Ranking 4 shapes of H₆⁵⁺

Shape I: Sites 1–6 are fixed at (0,0,0), (0,1,0), (1,0,0), (1,1,0), (1,1,1) and (1,1,2), in units of 2.2.
Shape II: Sites 1–6 are fixed at (0,0,0), (0,0,1), (0,1,1), (1,0,0), (1,1,1) and (2,1,1), in units of 2.2.
Shape III: Sites 1–6 are fixed at (0,1,1), (1,0,1), (1,1,0), (1,1,1), (1,2,1) and (2,1,1), in units of 2.2.
Shape IV: Sites 1–6 are fixed at (0,0,0), (0,0,1), (0,1,1), (1,0,1), (1,1,1) and (2,1,1), in units of 2.2.
Each site holds a proton. An electron in ℝ³ has H = −½Δ − Σ Zᵢ/rᵢ in atomic units, Zᵢ being the 6 charges and rᵢ its distances to them. How do I, II, III and IV rank by the ground energy E, and by E + U with the nuclear repulsion U?

Bounds are rounded outwards (lower ones down, upper ones up). Differences and the percentage come from the printed bounds.

First, each one's point group, its repulsion, and the upper bound from an atomic orbital exp(−Zᵢrᵢ) on the best site:
I (Cs): U = 6/2.2 + 4/√9.68 + 1/√14.52 + 1/4.4 + 2/√24.2 + 1/√29.04 is in [5.0947, 5.0948]. Site 4 feels the potential 3/2.2 + 1/3.11 + 1/4.4 ≈ 1.91, and gives E ≤ −2.35.
II (C₁): U = 5/2.2 + 4/√9.68 + 3/√14.52 + 1/4.4 + 1/√24.2 + 1/√29.04 is in [4.9617, 4.9618]. Site 5 feels the potential 2/2.2 + 2/3.11 + 1/3.81 ≈ 1.81, and gives E ≤ −2.27.
III (C₄v): U = 5/2.2 + 8/√9.68 + 2/4.4 is in [5.2985, 5.2986]. Site 4 feels the potential 5/2.2 ≈ 2.27, and gives E ≤ −2.68.
IV (C₁): U = 6/2.2 + 5/√9.68 + 1/√14.52 + 1/4.4 + 1/√24.2 + 1/√29.04 is in [5.2128, 5.2129]. Site 5 feels the potential 3/2.2 + 1/3.11 + 1/3.81 ≈ 1.95, and gives E ≤ −2.39.

By Lieb's monotonicity theorem, E can't fall if none of the 15 distances shrinks. No matching of equal nuclei does that for any two of I, II, III and IV.

Write E = −k²/2. Relative to −½Δ + k²/2, each k/rᵢ has the eigenvalue 1/n on the nth shell of Sturmians (hydrogen orbitals with exponent k) about its site. Raising these to 1/(N+1) past shell N can only strengthen the attraction, and dropping them only weaken it, so finite matrices enclose E (Birman–Schwinger). The table has these enclosures, and how many of the 6 pairs they order.
N | I | II | III | IV | by E | by E+U | time
2 | [−3.66, −1.59] | [−3.64, −1.50] | [−3.67, −1.63] | [−3.66, −1.61] | 0 | 0 | 0.1 s
4 | [−2.74, −2.36] | [−2.65, −2.27] | [−2.84, −2.58] | [−2.76, −2.42] | 0 | 0 | 0.2 s
6 | [−2.650, −2.559] | [−2.556, −2.479] | [−2.795, −2.760] | [−2.693, −2.630] | 5 | 2 | 0.5 s
8 | [−2.637, −2.612] | [−2.543, −2.518] | [−2.787, −2.770] | [−2.681, −2.659] | 6 | 6 | 2.2 s

With the best bounds above, the differences in E are IV − III in [0.089, 0.128], I − IV in [0.022, 0.069] and II − I in [0.069, 0.119]. So III < IV < I < II. The widest enclosure is 11% of the least difference between III and II, 0.227. The differences in E + U are I − II in [0.013, 0.065], III − I in [0.028, 0.071] and IV − III in [0.003, 0.043]. So II < I < III < IV. III beats IV although its nuclei repel more.